Raising a lower bound one three-body moment at a time: one C–H σ bond and one C–S σ bond of the molecule CSC(=N)O with its C1–S bond stretched to 3.95 Å

The molecule C₂H₅NOS (SMILES CSC(=N)O, with its heavy atoms numbered from the left), with its C1–S bond stretched from 1.82 to 3.95 Å. Bond lengths in Å: C1–H6 1.09. We keep 4 electrons in 4 localized RHF/6-31G orbitals, and freeze the other 44. Filled in the mean field: 1 = σ(C1–H6), 2 = σ(C1–S). Empty: 3 = σ*(C1–S), 4 = σ*(C1–H6).

Let a_p and b_p remove an up and a down electron from orbital p, and E_pq = a_p†a_q + b_p†b_q. Then H = Σ h_pq E_pq + ½ Σ (pq|rs) (E_pq E_rs − δ_qr E_ps) is defined by these rounded integrals, with h_pq = h_qp and (pq|rs) = (qp|rs) = (rs|pq). Any others are set to zero. That can drop small repulsion integrals, apart from their mean field, which we add to h. With that and the rounding, this H is only a model of the active space. Energies are in millihartree.
h11 = −1915, h22 = −1059, h33 = −1293, h44 = −1013, h13 = −11, h14 = −61, h23 = −215, h24 = −34, h34 = −56
(11|11) = 699, (11|22) = 214, (11|33) = 411, (11|44) = 639, (22|22) = 341, (22|33) = 288, (22|44) = 206, (33|33) = 442, (33|44) = 390, (44|44) = 638
(12|12) = 10, (13|13) = 33, (14|14) = 158, (23|23) = 128, (24|24) = 7, (34|34) = 22
(11|12) = −9, (11|13) = −6, (11|14) = 8, (11|23) = 143, (11|24) = 26, (11|34) = −3, (22|12) = 8, (22|13) = 10, (22|14) = 29, (22|23) = −53, (22|24) = −6, (22|34) = 7, (33|12) = 8, (33|13) = 9, (33|14) = 92, (33|23) = 105, (33|24) = 5, (33|34) = −3, (44|12) = −10, (44|13) = −6, (44|14) = −29, (44|23) = 133, (44|24) = 25, (44|34) = −6
(12|13) = 17, (12|14) = 12, (12|23) = 2, (12|24) = 4, (12|34) = 11, (13|14) = 7, (13|23) = 4, (13|24) = 10, (13|34) = 23, (14|23) = 41, (14|24) = −6, (14|34) = −2, (23|24) = 10, (23|34) = −5, (24|34) = 10

E₀ is the lowest energy of this finite-basis H for N↑ = 2 up and N↓ = 2 down electrons. Write u_p = a_p†a_p and d_p = b_p†b_p for the occupations. ⟨H⟩ is linear in the moments, the expectation values of normal-ordered products, which make up the reduced density matrices (RDMs). As H is real, we can take the state to be real, so that a product and its adjoint have the same moment. We also average every state over exchanging up and down, so that ⟨d1⟩ = ⟨u1⟩ and so on. Minimizing ⟨H⟩ over all values of the moments that meet a chosen set of necessary conditions is a semidefinite program, and gives a lower bound (the variational 2-RDM method, or bootstrap).

The N-representability conditions that we impose are:
- Sum rules: ⟨(N↑ − 2)X⟩ = ⟨(N↓ − 2)X⟩ = 0, where X is 1, a_p†a_q or b_p†b_q.
- Products of occupations have the moments of some probability distribution over determinants. Any other moment has the box bounds ±0.5.
- The square O†O has ⟨O†O⟩ ≥ 0 for every real combination O of the operators in a chosen basis, so that their moment matrix ⟨A†B⟩ is positive semidefinite. It has a block for each way of changing N↑ and N↓, up to exchanging them: a†a (with b†b and 1), a†b, aa, ba, a†a†, a†b†, a and a†. Complete blocks give the P (pair), Q (hole pair) and G (particle–hole) conditions.

This H is small enough to diagonalize, so we do that first. To make a trial state, we take the main kets of the exact lowest state, and optimize and round their amplitudes. This trial state, which we don't normalize, gives an upper bound. In its kets, pq creates the singlet pair a_p†b_q† + a_q†b_p†, and pp creates a_p†b_p†.
ψ = 200|11 22⟩ − 106|11 33⟩ + 62|11 23⟩ − 18|22 44⟩ − 11|11 34⟩ + 10|33 44⟩ + 7|14 33⟩ + 6|11 24⟩ + 6|12 34⟩ − 6|23 44⟩ + 5|12 33⟩ − 5|14 22⟩ − 3|14 23⟩ − 3|22 33⟩
Its energy is U ≈ −4160.507, and its correlation energy, counted from its first ket, is 89. The orbitals hold 1.98, 1.48, 0.52 and 0.03 electrons, each rounded separately. By the gap we mean U minus the lower bound, and by a gain or loss a rise or fall of the lower bound.

Let T be a product that moves one or two electrons, and let Π project on a pattern of occupations of some spin orbitals that T leaves alone, its spectators. The Cauchy–Schwarz inequality gives |⟨ΠT⟩| ≤ √(⟨ΠT†T⟩⟨ΠTT†⟩), which is the condition from a 2×2 moment matrix. For T = a1†a2, say, T†T = u2(1 − u1) and TT† = u1(1 − u2). So the right side has the probabilities of the determinants that ΠT acts on and leads to, and our distribution gives both. With one spectator for a T that moves two electrons, or two for a T that moves one, the left sides for all the patterns share a single new three-body moment z: the average of T times the spectators' occupations. Each confines z to an interval, and if the intervals don't meet, the minimizer is ruled out.

We start with these operators in the basis:
Complete blocks: a†a, a†b
The bound is then −4168.75.

At each step we add one three-body moment with its inequalities. A candidate's conflict is the highest lower end of its intervals minus the lowest upper end, which is never positive in a true state. We work it out for every new moment whose patterns can all occur. Where it is positive, we shortlist the moments with the largest conflicts, the best by a cheap score that uses ψ, and a few at random. We try each candidate by solving again, and keep the best. Those that we show or work through are picked afterwards: the winner, and a random sample of the others. Choices are made before rounding, and ties or very near ties are broken arbitrarily. Gains, losses and computed bounds follow from the rounded gaps, so a very small gain or loss shows as zero. Moments, matrix entries, weights and other diagnostics are each rounded from unrounded values, so they can disagree in the last digits, or show as zero when small. Numbers are computed in floating point unless they are called proved. Proved bounds are rounded outwards, and the windows between them come from the printed numbers, as do percentages. By the minimizer we mean the optimal moments, taken near their analytic centre if they aren't unique.

Step 1. The gap is 8.24. We try 15 candidates, and show 10.
The off-diagonal moments that lower the minimizer's energy most, relative to ψ, are ⟨a1†b1†b4a4⟩ = −0.108 (−0.090 in ψ; coefficient 316 in ⟨H⟩, counting every term with this moment), ⟨a1†b1†b3a3⟩ = −0.10 (−0.01 in ψ; coefficient 66 in ⟨H⟩), ⟨d1a2†a3⟩ = 0.089 (0.095 in ψ; coefficient 572 in ⟨H⟩) and ⟨u1a2†a3⟩ = 0.090 (0.096 in ψ; coefficient 504 in ⟨H⟩).
The minimizer's likeliest determinants, leaving out mirror images, have these probabilities (and in ψ): u1u2d1d2 0.66 (0.66), u1u3d1d3 0.18 (0.19), u1u2d1d3 0.065 (0.064), u1u3d2d3 0.0062 (0.0004), u3u4d3d4 0.0052 (0.0017), u1u3d2d4 0.0028 (0.0013), u1u4d2d3 0.0024 (0.0006).
(a) Take T = a2†a4 and z = ⟨u3d3T⟩. The minimizer has ⟨T⟩ = 0.017 (0.009 in ψ; coefficient −136 in ⟨H⟩), ⟨u3T⟩ = 0.001 (0.00058 in ψ; coefficient 40 in ⟨H⟩) and ⟨d3T⟩ = −0.010 (−0.0107 in ψ; coefficient 20 in ⟨H⟩).
For u3 = 1 and d3 = 1, |z| ≤ √(0.0063 × 0.0065) = 0.006.
For u3 = 1 and d3 = 0, |⟨u3T⟩ − z| ≤ √(0.0017 × 0.0024) = 0.002, so −0.001 ≤ z ≤ 0.003.
For u3 = 0 and d3 = 1, |⟨d3T⟩ − z| ≤ √(0.0024 × 0.065) = 0.012, so −0.022 ≤ z ≤ 0.002.
For u3 = 0 and d3 = 0, |⟨T⟩ − ⟨u3T⟩ − ⟨d3T⟩ + z| ≤ √(0 × 0.66) = 0.000, so −0.026 ≤ z ≤ −0.026.
The conflict is 0.025, and adding z gains 0.20.
(b) Take T = a1†b1†b3a3 and z = ⟨u2T⟩. The minimizer has ⟨T⟩ = −0.096 (−0.01 in ψ; coefficient 66 in ⟨H⟩).
For u2 = 1, |z| ≤ √(0.00029 × 0.66) = 0.014.
For u2 = 0, |⟨T⟩ − z| ≤ √(0.0055 × 0) = 0.000, so −0.096 ≤ z ≤ −0.096.
The conflict is 0.082, and adding z gains 1.06.
Other candidates:
T | spectators | conflict | gain
a3†a4 | u1, d1 | 0.033 | 1.71
a3†a4 | u1, d2 | 0.024 | 1.32
a3†a4 | u2, d2 | 0.024 | 1.32
a1†b1†b3a3 | u4 | 0.082 | 1.06
a1†b1†b4a4 | u2 | 0.021 | 1.32
a1†b1†b4a4 | u3 | 0.021 | 1.32
a2†b2†b3a3 | u4 | 0.0061 | 0.25
a2†b2†b4a3 | d1 | 0.042 | 0.62
We keep T = a3†a4 with spectators u1 and d1.

Step 2. The gap is 6.53. We try 16 candidates, and show 7.
(a) Take T = a1†a4 and z = ⟨u3d1T⟩. The minimizer has ⟨T⟩ = −0.0358 (−0.0374 in ψ; coefficient −244 in ⟨H⟩), ⟨d1T⟩ = −0.0396 (−0.0413 in ψ; coefficient 32 in ⟨H⟩) and ⟨u3T⟩ = −0.0141 (−0.0134 in ψ; coefficient 276 in ⟨H⟩).
For u3 = 1 and d1 = 1, |z| ≤ √(0 × 0.24) = 0.0000.
For u3 = 1 and d1 = 0, |⟨u3T⟩ − z| ≤ √(0.0094 × 0.00626) = 0.0077, so −0.0218 ≤ z ≤ −0.0064.
For u3 = 0 and d1 = 1, |⟨d1T⟩ − z| ≤ √(0.002790 × 0.732) = 0.0452, so −0.0848 ≤ z ≤ 0.0056.
For u3 = 0 and d1 = 0, |⟨T⟩ − ⟨d1T⟩ − ⟨u3T⟩ + z| ≤ √(0.0020 × 0) = 0.0000, so −0.0179 ≤ z ≤ −0.0179.
The conflict is 0.0179, and adding z gains 0.03.
(b) Take T = a1†b1†b4a4 and z = ⟨u3T⟩. The minimizer has ⟨T⟩ = −0.106 (−0.090 in ψ; coefficient 316 in ⟨H⟩).
For u3 = 1, |z| ≤ √(0.0093 × 0.240) = 0.047.
For u3 = 0, |⟨T⟩ − z| ≤ √(0.00198 × 0.73) = 0.038, so −0.144 ≤ z ≤ −0.068.
The conflict is 0.021, and adding z gains 0.35.
Other candidates:
T | spectators | conflict | gain
a2†a4 | d1, d4 | 0.0047 | 0.21
a3†a4 | d1, d4 | 0.0011 | 0.02
a1†b1†b3a3 | u2 | 0.073 | 0.98
a2†b2†b4a4 | u1 | 0.047 | 0.13
a2†b3†b4a4 | d2 | 0.025 | 0.31
We keep T = a1†b1†b3a3 with spectator u2.

Step 3. The gap is 5.55. We try 14 candidates, and show 8.
Off the diagonal, the energy is lowered most by ⟨a1†b1†b4a4⟩ = −0.103 (−0.090 in ψ; coefficient 316 in ⟨H⟩), ⟨d1a2†a3⟩ = 0.091 (0.095 in ψ; coefficient 572 in ⟨H⟩), ⟨a1†b1†b3a3⟩ = −0.044 (−0.010 in ψ; coefficient 66 in ⟨H⟩) and ⟨a1†b1†b3a2⟩ = −0.027 (0.003 in ψ; coefficient 68 in ⟨H⟩).
(a) Take T = a1†b1†b3a2 and z = ⟨d4T⟩. The minimizer has ⟨T⟩ = −0.027 (0.003 in ψ; coefficient 68 in ⟨H⟩).
For d4 = 1, |z| ≤ √(0.0024 × 0.0010) = 0.002.
For d4 = 0, |⟨T⟩ − z| ≤ √(0 × 0.067) = 0.000, so −0.027 ≤ z ≤ −0.027.
The conflict is 0.025, and adding z gains 0.25.
(b) Take T = a1†b4†b3a3 and z = ⟨u2T⟩. The minimizer has ⟨T⟩ = 0.00107 (−0.0002 in ψ; coefficient 92 in ⟨H⟩).
For u2 = 1, |z| ≤ √(0.000150 × 0.00216) = 0.00057.
For u2 = 0, |⟨T⟩ − z| ≤ √(0.0024 × 0) = 0.00000, so 0.00107 ≤ z ≤ 0.00107.
The conflict is 0.00050, and adding z gains 0.00.
Other candidates:
T | spectators | conflict | gain
a1†a4 | u2, d1 | 0.018 | 0.07
a1†a4 | u3, d1 | 0.018 | 0.07
a1†a4 | d1, d3 | 0.021 | 0.02
a2†a3 | u4, d3 | 0.00078 | 0.00
a1†b1†b4a4 | u2 | 0.016 | 0.33
a1†b1†b4a4 | u3 | 0.016 | 0.33
We keep T = a1†b1†b4a4 with spectator u2.

Step 4. The gap is 5.22. We try 15 candidates, and show 9.
The minimizer's likeliest determinants, leaving out mirror images, have these probabilities (and in ψ): u1u2d1d2 0.66 (0.66), u1u3d1d3 0.19 (0.19), u1u2d1d3 0.066 (0.064), u2u4d2d4 0.0066 (0.0054), u3u4d3d4 0.0041 (0.0017), u1u3d1d4 0.0017 (0.0020), u1u3d2d3 0.0014 (0.0004).
(a) Take T = a1†b2†b4a2 and z = ⟨d1T⟩. The minimizer has ⟨T⟩ = 0.0083 (0.0068 in ψ; coefficient 16 in ⟨H⟩).
For d1 = 1, |z| ≤ √(0.000095 × 0.067) = 0.0025.
For d1 = 0, |⟨T⟩ − z| ≤ √(0.00127 × 0.0015) = 0.0014, so 0.0069 ≤ z ≤ 0.0097.
The conflict is 0.0044, and adding z gains 0.03.
(b) Take T = a2†b3†b4a4 and z = ⟨d1T⟩. The minimizer has ⟨T⟩ = −0.0193 (0.000 in ψ; coefficient 40 in ⟨H⟩).
For d1 = 1, |z| ≤ √(0 × 0.067) = 0.0000.
For d1 = 0, |⟨T⟩ − z| ≤ √(0 × 0.00013) = 0.0000, so −0.0193 ≤ z ≤ −0.0193.
The conflict is 0.0193, and adding z gains 0.20.
Other candidates:
T | spectators | conflict | gain
a1†a4 | u3, d1 | 0.0086 | 0.06
a1†a4 | d1, d2 | 0.021 | 0.10
a1†a4 | d1, d3 | 0.022 | 0.12
a2†a4 | d2, d3 | 0.0030 | 0.14
a2†b2†b4a4 | u3 | 0.027 | 0.08
a2†b3†b4a4 | u1 | 0.019 | 0.18
a2†b3†b4a4 | d2 | 0.019 | 0.20
We keep T = a2†b3†b4a4 with spectator d1.

Step 5. The gap is 5.02. We try 15 candidates, and show 11.
Off the diagonal, the energy is lowered most by ⟨a1†b1†b4a4⟩ = −0.101 (−0.090 in ψ; coefficient 316 in ⟨H⟩), ⟨d1a2†a3⟩ = 0.089 (0.095 in ψ; coefficient 572 in ⟨H⟩), ⟨u1a2†a3⟩ = 0.092 (0.096 in ψ; coefficient 504 in ⟨H⟩) and ⟨a1†b1†b3a3⟩ = −0.033 (−0.010 in ψ; coefficient 66 in ⟨H⟩).
(a) Take T = a1†b1†b3a2 and z = ⟨d2T⟩. The minimizer has ⟨T⟩ = −0.0190 (0.003 in ψ; coefficient 68 in ⟨H⟩).
For d2 = 1, |z| ≤ √(0 × 0.068) = 0.0000.
For d2 = 0, |⟨T⟩ − z| ≤ √(0.0014 × 0.0015) = 0.0014, so −0.0204 ≤ z ≤ −0.0176.
The conflict is 0.0176, and adding z gains 0.14.
(b) Take T = a1†b2†b4a3 and z = ⟨d1T⟩. The minimizer has ⟨T⟩ = −0.0260 (−0.021 in ψ; coefficient 40 in ⟨H⟩).
For d1 = 1, |z| ≤ √(0.000137 × 0.656) = 0.0095.
For d1 = 0, |⟨T⟩ − z| ≤ √(0.0052 × 0.00014) = 0.0009, so −0.0269 ≤ z ≤ −0.0251.
The conflict is 0.0156, and adding z gains 0.10.
Other candidates:
T | spectators | conflict | gain
a1†a3 | u2, d1 | 0.00049 | 0.01
a1†a4 | u2, d1 | 0.0077 | 0.05
a1†a4 | d1, d3 | 0.021 | 0.13
a1†a4 | d3, d4 | 0.020 | 0.04
a2†a3 | d2, d3 | 0.0016 | 0.04
a1†b1†b3a2 | u4 | 0.0091 | 0.06
a1†b1†b3a2 | d4 | 0.018 | 0.14
a1†b2†b4a3 | d3 | 0.016 | 0.10
a1†b4†b3a3 | d1 | 0.00036 | 0.00
We keep T = a1†b1†b3a2 with spectator d2.

Step 6. The gap is 4.88. We try 15 candidates, and show 10.
Take T = a1†b2†b4a3 and z = ⟨d1T⟩. The minimizer has ⟨T⟩ = −0.0299 (−0.021 in ψ; coefficient 40 in ⟨H⟩).
For d1 = 1, |z| ≤ √(0.000260 × 0.659) = 0.0131.
For d1 = 0, |⟨T⟩ − z| ≤ √(0.0033 × 0.00026) = 0.0009, so −0.0308 ≤ z ≤ −0.0290.
The conflict is 0.0159, and adding z gains 0.12.
Other candidates:
T | spectators | conflict | gain
a1†a3 | u2, d1 | 0.0014 | 0.02
a1†a4 | u2, d1 | 0.012 | 0.08
a1†a4 | u3, d1 | 0.012 | 0.08
a1†a4 | d1, d2 | 0.021 | 0.08
a1†b2†b4a3 | d3 | 0.016 | 0.12
a2†b2†b4a3 | u1 | 0.0037 | 0.00
a2†b2†b4a4 | u3 | 0.024 | 0.08
a1†b3†b4a2 | d1 | 0.0088 | 0.11
a3†b3†b4a4 | u2 | 0.010 | 0.05
We keep T = a1†b2†b4a3 with spectator d1.

Step 7. The gap is 4.76. We try 15 candidates, and show 11.
Off the diagonal, the energy is lowered most by ⟨d1a2†a3⟩ = 0.088 (0.095 in ψ; coefficient 572 in ⟨H⟩), ⟨a1†b1†b4a4⟩ = −0.099 (−0.090 in ψ; coefficient 316 in ⟨H⟩), ⟨u1a2†a3⟩ = 0.092 (0.096 in ψ; coefficient 504 in ⟨H⟩) and ⟨a1†b1†b3a3⟩ = −0.039 (−0.010 in ψ; coefficient 66 in ⟨H⟩).
The minimizer's likeliest determinants, leaving out mirror images, have these probabilities (and in ψ): u1u2d1d2 0.65 (0.66), u1u3d1d3 0.19 (0.19), u1u2d1d3 0.065 (0.064), u2u4d2d4 0.0053 (0.0054), u3u4d3d4 0.0032 (0.0017), u1u2d1d4 0.0024 (0.0006), u1u3d2d4 0.0022 (0.0013).
(a) Take T = a2†a3 and z = ⟨d1d4T⟩. The minimizer has ⟨T⟩ = 0.0916 (0.096 in ψ; coefficient −860 in ⟨H⟩), ⟨d1T⟩ = 0.0880 (0.095 in ψ; coefficient 572 in ⟨H⟩) and ⟨d4T⟩ = −0.0001 (0.00010 in ψ; coefficient 532 in ⟨H⟩).
For d1 = 1 and d4 = 1, |z| ≤ √(0.00033 × 0.0024) = 0.0009.
For d1 = 1 and d4 = 0, |⟨d1T⟩ − z| ≤ √(0.2547 × 0.7220) = 0.4288, so −0.3408 ≤ z ≤ 0.5168.
For d1 = 0 and d4 = 1, |⟨d4T⟩ − z| ≤ √(0.0063 × 0.0062) = 0.0062, so −0.0063 ≤ z ≤ 0.0061.
For d1 = 0 and d4 = 0, |⟨T⟩ − ⟨d1T⟩ − ⟨d4T⟩ + z| ≤ √(0.0013 × 0) = 0.0000, so −0.0037 ≤ z ≤ −0.0037.
The conflict is 0.0028, and adding z gains 0.16.
(b) Take T = a2†b2†b4a3 and z = ⟨d1T⟩. The minimizer has ⟨T⟩ = −0.0330 (−0.037 in ψ; coefficient 40 in ⟨H⟩).
For d1 = 1, |z| ≤ √(0.000326 × 0.655) = 0.0146.
For d1 = 0, |⟨T⟩ − z| ≤ √(0.0032 × 0) = 0.0000, so −0.0330 ≤ z ≤ −0.0330.
The conflict is 0.0184, and adding z gains 0.06.
Other candidates:
T | spectators | conflict | gain
a1†a3 | u4, d4 | 0.00042 | 0.01
a1†a4 | u2, d1 | 0.019 | 0.09
a1†a4 | d1, d2 | 0.022 | 0.06
a1†a4 | d1, d3 | 0.019 | 0.05
a1†a4 | d3, d4 | 0.022 | 0.06
a2†b2†b4a3 | u1 | 0.018 | 0.03
a2†b2†b4a3 | u4 | 0.018 | 0.03
a2†b2†b4a4 | u3 | 0.026 | 0.10
a3†b3†b4a4 | u1 | 0.015 | 0.12
We keep T = a2†a3 with spectators d1 and d4.

Step 8. The gap is 4.60. We try 14 candidates, and show 10.
(a) Take T = a1†a4 and z = ⟨d1d2T⟩. The minimizer has ⟨T⟩ = −0.039 (−0.0374 in ψ; coefficient −244 in ⟨H⟩), ⟨d1T⟩ = −0.043 (−0.0413 in ψ; coefficient 32 in ⟨H⟩) and ⟨d2T⟩ = −0.018 (−0.01731 in ψ; coefficient 116 in ⟨H⟩).
For d1 = 1 and d2 = 1, |z| ≤ √(0 × 0.72) = 0.000.
For d1 = 1 and d2 = 0, |⟨d1T⟩ − z| ≤ √(0.00202 × 0.26) = 0.023, so −0.066 ≤ z ≤ −0.020.
For d1 = 0 and d2 = 1, |⟨d2T⟩ − z| ≤ √(0.0073 × 0.0025) = 0.004, so −0.022 ≤ z ≤ −0.014.
For d1 = 0 and d2 = 0, |⟨T⟩ − ⟨d1T⟩ − ⟨d2T⟩ + z| ≤ √(0.0039 × 0) = 0.000, so −0.022 ≤ z ≤ −0.022.
The conflict is 0.022, and adding z gains 0.10.
(b) Take T = a1†b3†b4a4 and z = ⟨d1T⟩. The minimizer has ⟨T⟩ = 0.0043 (0.000 in ψ; coefficient −8 in ⟨H⟩).
For d1 = 1, |z| ≤ √(0 × 0.26) = 0.0000.
For d1 = 0, |⟨T⟩ − z| ≤ √(0.0063 × 0.00048) = 0.0017, so 0.0026 ≤ z ≤ 0.0060.
The conflict is 0.0026, and adding z gains 0.00.
Other candidates:
T | spectators | conflict | gain
a1†a4 | u2, d1 | 0.018 | 0.10
a1†a4 | u3, d1 | 0.018 | 0.10
a2†b2†b4a3 | u1 | 0.010 | 0.03
a2†b2†b4a3 | d1 | 0.0095 | 0.06
a2†b2†b4a3 | d3 | 0.0095 | 0.06
a2†b2†b4a4 | u1 | 0.028 | 0.14
a2†b2†b4a4 | u3 | 0.028 | 0.14
a3†b3†b4a4 | u1 | 0.020 | 0.26
We keep T = a3†b3†b4a4 with spectator u1.

Step 9. The gap is 4.34. We try 14 candidates, and show 8.
Off the diagonal, the energy is lowered most by ⟨a1†b1†b4a4⟩ = −0.097 (−0.090 in ψ; coefficient 316 in ⟨H⟩), ⟨d1a2†a3⟩ = 0.0916 (0.0949 in ψ; coefficient 572 in ⟨H⟩), ⟨a1†b1†b3a3⟩ = −0.036 (−0.010 in ψ; coefficient 66 in ⟨H⟩) and ⟨u1a2†a3⟩ = 0.0940 (0.0961 in ψ; coefficient 504 in ⟨H⟩).
(a) Take T = a1†a4 and z = ⟨u3d1T⟩. The minimizer has ⟨T⟩ = −0.0385 (−0.0374 in ψ; coefficient −244 in ⟨H⟩), ⟨d1T⟩ = −0.0427 (−0.0413 in ψ; coefficient 32 in ⟨H⟩) and ⟨u3T⟩ = −0.0148 (−0.0134 in ψ; coefficient 276 in ⟨H⟩).
For u3 = 1 and d1 = 1, |z| ≤ √(0.000158 × 0.255) = 0.0063.
For u3 = 1 and d1 = 0, |⟨u3T⟩ − z| ≤ √(0.0050 × 0.00208) = 0.0032, so −0.0180 ≤ z ≤ −0.0116.
For u3 = 0 and d1 = 1, |⟨d1T⟩ − z| ≤ √(0.001848 × 0.723) = 0.0366, so −0.0793 ≤ z ≤ −0.0061.
For u3 = 0 and d1 = 0, |⟨T⟩ − ⟨d1T⟩ − ⟨u3T⟩ + z| ≤ √(0.0059 × 0.00031) = 0.0014, so −0.0204 ≤ z ≤ −0.0176.
The conflict is 0.0113, and adding z gains 0.05.
(b) Take T = a3†a4 and z = ⟨u1d2T⟩. The minimizer has ⟨T⟩ = 0.0310 (0.027 in ψ; coefficient −224 in ⟨H⟩), ⟨u1T⟩ = 0.0289 (0.0260 in ψ; coefficient −40 in ⟨H⟩) and ⟨d2T⟩ = 0.0095 (0.0067 in ψ; coefficient 28 in ⟨H⟩).
For u1 = 1 and d2 = 1, |z| ≤ √(0.00264 × 0.0684) = 0.0134.
For u1 = 1 and d2 = 0, |⟨u1T⟩ − z| ≤ √(0.001198 × 0.189) = 0.0150, so 0.0139 ≤ z ≤ 0.0439.
For u1 = 0 and d2 = 1, |⟨d2T⟩ − z| ≤ √(0.0053 × 0.00083) = 0.0021, so 0.0074 ≤ z ≤ 0.0116.
For u1 = 0 and d2 = 0, |⟨T⟩ − ⟨u1T⟩ − ⟨d2T⟩ + z| ≤ √(0.0025 × 0.00204) = 0.0023, so 0.0051 ≤ z ≤ 0.0097.
The conflict is 0.0042, and adding z gains 0.04.
Other candidates:
T | spectators | conflict | gain
a1†a4 | d1, d3 | 0.020 | 0.13
a2†b2†b4a3 | u1 | 0.011 | 0.03
a2†b2†b4a3 | d3 | 0.013 | 0.09
a2†b2†b4a4 | u1 | 0.019 | 0.06
a2†b2†b4a4 | u3 | 0.019 | 0.06
a1†b3†b1a4 | u3 | 0.00069 | 0.04
We keep T = a1†a4 with spectators d1 and d3.

With 9 three-body moments, the bound is −4164.72 and the gap is 4.21. We stop here to keep the program small. This is what each of the earlier moments is now worth:
T | spectators | gain when added | loss if removed now
a3†a4 | u1, d1 | 1.71 | 1.26
a1†b1†b3a3 | u2 | 0.98 | 1.44
a1†b1†b4a4 | u2 | 0.33 | 0.57
a2†b3†b4a4 | d1 | 0.20 | 0.35
a1†b1†b3a2 | d2 | 0.14 | 0.35
a1†b2†b4a3 | d1 | 0.12 | 0.23
a2†a3 | d1, d4 | 0.16 | 0.38
a3†b3†b4a4 | u1 | 0.26 | 0.27
Adding all the 231 other such moments whose patterns can all occur would leave a gap of 3.74.
For comparison, complete P, Q and G conditions with our distribution over determinants but none of these inequalities would leave a gap of 2.557. Adding the T1 and T2 conditions as well, ⟨O†O + OO†⟩ ≥ 0 for every cubic O, would leave 0.298.

The sum-of-squares certificate for the conditions that we chose, rounded to rational numbers and verified in exact arithmetic, proves E₀ ≥ −4164.73.

With the trial state, we have proved −4164.73 ≤ E₀ ≤ −4160.50, a window of 4.23, or 4.8% of ψ's correlation energy. Our earlier diagonalization gave E₀ ≈ −4160.81, so the lower bound is off by 3.92 and the upper by 0.31.